Choosing moments to bound the energy of a C₁₄H₁₂ dianion with two hexagons in the Hubbard model

The neutral parent is C₁₄H₁₂, with the SMILES [CH2]C(=C)c1c([CH2])ccc2ccccc12. Its 14 carbons, numbered in that order, have one π orbital each, and the 15 bonds are 1–2–3, 4–5–6, 7–8–…–14, 2–4, 4–14, 5–7 and 9–14. The Hamiltonian is H = −t Σ hᵢⱼ + U Σ nᵢ↑nᵢ↓, where hᵢⱼ = Σσ (c†ᵢσ cⱼσ + h.c.) hops along a bond. Here t = 1 and U = 3, so energies are in units of t.

E₀ is the lowest energy of this finite lattice model with 16 π electrons. Which of 12 families of constraints raise a lower bound on it most?

Bounds are rounded outwards (lower ones down, upper ones up), and in the table of candidates, shares between 1.5% and 2% are rounded down. Unless stated otherwise, gaps and percentages come from the printed numbers.

The Hückel levels are ±2.423, ±1.875, ±1.588, ±1.223, ±1.088, ±0.642 and 0 (twice), so 16 free electrons close a shell below a gap of 0.642, at a total of −17.68. With the interaction, the best determinant found, with Sᶻ = 1, gives E₀ ≤ −4.096, and a matrix-product state of bond dimension 200 gives E₀ ≤ −5.509. Their difference, 1.413, serves as the correlation energy.

A ground state makes the matrix ⟨A†B⟩ positive semidefinite for A, B in any list of operators, and has ⟨A†(Σnᵢ − 16)⟩ = 0, so the least ⟨H⟩ under these conditions is a lower bound. The first list has 1, cᵢσ, nᵢ, nᵢ↑nᵢ↓, cᵢ↑cᵢ↓, the spins Sᵢ and their adjoints. Averaging over spin rotations and the symmetry (1↔3) leaves 578 unknown moments, and the bound is −11.679. No state has the optimal moments found. They make atom 2 empty, single and double with probabilities p₀ = 0.0000, p₁ = 0.9998 and p₂ = 0.0002, for which Cauchy–Schwarz limits √(⟨h₁₂⟩² + ⟨h₂₃⟩² + ⟨h₂₄⟩²) to √(8p₁)(√p₀ + √p₂) = 0.04, yet they have √(1.277² + 1.277² + 0.811²) = 1.98.

At atom 2 the equations of motion are
  [c₂↑, H] = −c₁↑ − c₃↑ − c₄↑ + 3n₂↓c₂↑,
  [n₂↓c₂↑, H] = 3n₂↓c₂↑ − (n₂↓c₁↑ − S⁻₂c₁↓ + c†₁↓c₂↑c₂↓) − (n₂↓c₃↑ − S⁻₂c₃↓ + c†₃↓c₂↑c₂↓) − (n₂↓c₄↑ − S⁻₂c₄↓ + c†₄↓c₂↑c₂↓).
They suggest some of these 12 candidates, each taken together with adjoints, spin-rotated images and i ↔ j:
- Hubbard operators: nᵢ↓cᵢ↑ on the 14 atoms
- singlet pairs: cᵢ↑cⱼ↓ − cᵢ↓cⱼ↑ on the 15 bonds
- triplet pairs: cᵢ↑cⱼ↑ on the 15 bonds
- spin-dressed electrons: Sᶻᵢcⱼ↑ + S⁻ᵢcⱼ↓ on the 15 bonds
- charge-dressed electrons: nᵢcⱼ↑ on the 15 bonds
- pair-dressed holes: c†ⱼ↓cᵢ↑cᵢ↓ on the 15 bonds
- assisted hops: Σσ (nᵢ,−σ − ½)c†ᵢσ cⱼσ on the 15 bonds
- spin-dressed Hubbard operators: Sᶻᵢ(nⱼ↓ − ½)cⱼ↑ + S⁻ᵢ(nⱼ↑ − ½)cⱼ↓ on the 15 bonds
- distant charge dressings: nᵢcₖ↑ on the 21 pairs i, k two bonds apart
- distant pair dressings: c†ₖ↓cᵢ↑cᵢ↓ on the 21 pairs i, k two bonds apart
- two-site density matrices: ρ ⪰ 0 on the 15 bonds
- three-site density matrices: ρ ⪰ 0 on the 21 connected triples

Each round tries every candidate left. The table gives the share of the remaining gap that it closes, and the best is kept. A row ends when its family is kept, and too large means over 3500 moments. Nothing tried in round 4 reaches 2%, so we stop there. Figures for sets whose bounds aren't printed use unrounded values.

candidate | round 1 | round 2 | round 3 | round 4
Hubbard operators | 77%
singlet pairs | 28% | 0% | 0% | 1%
triplet pairs | 0% | 0% | 0% | 0.1%
spin-dressed electrons | 0% | 50%
charge-dressed electrons | 36% | 15% | 8% | too large
pair-dressed holes | 43% | 5% | 6% | too large
assisted hops | 35% | 2% | 1.5% | too large
spin-dressed Hubbard operators | 0% | 8% | 16% | too large
distant charge dressings | 0% | 9% | too large | too large
distant pair dressings | 2% | 6% | too large | too large
two-site density matrices | 33% | 8% | 2% | 0%
three-site density matrices | 65% | 34% | 19%

round | added | moments | largest block | seconds for the kept set | E₀ ≥ | gap/correlation energy
1 | Hubbard operators | 814 | 26 | 0.5 | −6.934 | 101%
2 | spin-dressed electrons | 1782 | 54 | 4.0 | −6.220 | 50%
3 | three-site density matrices | 2900 | 54 | 18 | −6.084 | 41%

The spin-dressed electrons work together with the Hubbard operators: they raise the bound by under 0.001 in round 1, but by 0.714 in round 2. Once the Hubbard operators are in, the gain from three-site density matrices falls from 3.985 to 0.482. Leaving one family out of the final set multiplies its gap by 1.99 (Hubbard operators), 1.64 (spin-dressed electrons) and 1.24 (three-site density matrices).

Here are some uncertified moments of the optima found, beside the symmetry-averaged trial state's. Spin correlations are left out where the energy needn't fix them yet.

moment | round 1 | round 2 | round 3 | trial state
⟨n₁⟩ | 1.091 | 1.151 | 1.217 | 1.067
⟨n₂⟩ | 1.164 | 1.162 | 1.164 | 1.086
⟨n₄⟩ | 1.153 | 1.183 | 1.180 | 1.235
⟨n₅⟩ | 1.158 | 1.141 | 1.132 | 1.132
⟨n₆⟩ | 1.114 | 1.178 | 1.172 | 1.242
⟨n₇⟩ | 1.161 | 1.135 | 1.129 | 1.197
⟨n₈⟩ | 1.169 | 1.137 | 1.125 | 1.179
⟨n₁↑n₁↓⟩ | 0.119 | 0.188 | 0.248 | 0.121
⟨n₂↑n₂↓⟩ | 0.267 | 0.264 | 0.273 | 0.215
⟨n₄↑n₄↓⟩ | 0.211 | 0.260 | 0.262 | 0.319
⟨n₅↑n₅↓⟩ | 0.252 | 0.246 | 0.243 | 0.250
⟨n₆↑n₆↓⟩ | 0.146 | 0.218 | 0.214 | 0.285
⟨n₇↑n₇↓⟩ | 0.213 | 0.212 | 0.213 | 0.271
⟨n₈↑n₈↓⟩ | 0.227 | 0.218 | 0.213 | 0.267
⟨h₁₂⟩ | 1.146 | 1.114 | 1.095 | 1.035
⟨h₂₄⟩ | 0.798 | 0.809 | 0.848 | 0.876
⟨h₄₅⟩ | 0.859 | 0.831 | 0.844 | 0.793
⟨h₄,₁₄⟩ | 0.960 | 1.012 | 0.997 | 0.977
⟨h₅₆⟩ | 1.220 | 1.230 | 1.219 | 1.290
⟨h₅₇⟩ | 0.919 | 0.930 | 0.926 | 0.885
⟨h₇₈⟩ | 1.202 | 1.181 | 1.213 | 1.135
⟨S₁·S₂⟩ | – | −0.249 | −0.208 | −0.245
⟨S₂·S₄⟩ | – | −0.125 | −0.099 | −0.113
⟨S₄·S₅⟩ | – | −0.127 | −0.105 | −0.084
⟨S₄·S₁₄⟩ | – | −0.201 | −0.183 | −0.144
⟨S₅·S₆⟩ | – | −0.298 | −0.289 | −0.304
⟨S₅·S₇⟩ | – | −0.177 | −0.143 | −0.120

With the multipliers checked in interval arithmetic, the families kept give −6.084 ≤ E₀ ≤ −5.509. For other values of U, here is the bracket with the first list and Hubbard operators, and the share of it that one more family closes. Families that would need 1800 moments or more in the original model are left out.

U | 1 | 2 | 4 | 8 | 16
E₀ ≤ | −13.188 | −9.162 | −2.377 | 8.126 | 25.792
E₀ ≥ | −13.397 | −9.930 | −4.182 | 5.566 | 22.874
singlet pairs | 0% | 0% | 0% | 0% | 0%
triplet pairs | 0% | 0% | 0% | 0% | 0%
spin-dressed electrons | 56% | 57% | 51% | 52% | 54%
charge-dressed electrons | 27% | 18% | 16% | 22% | 33%
pair-dressed holes | 13% | 8% | 4% | 4% | 2%
spin-dressed Hubbard operators | 12% | 8% | 10% | 17% | 29%
two-site density matrices | 4% | 6% | 12% | 28% | 50%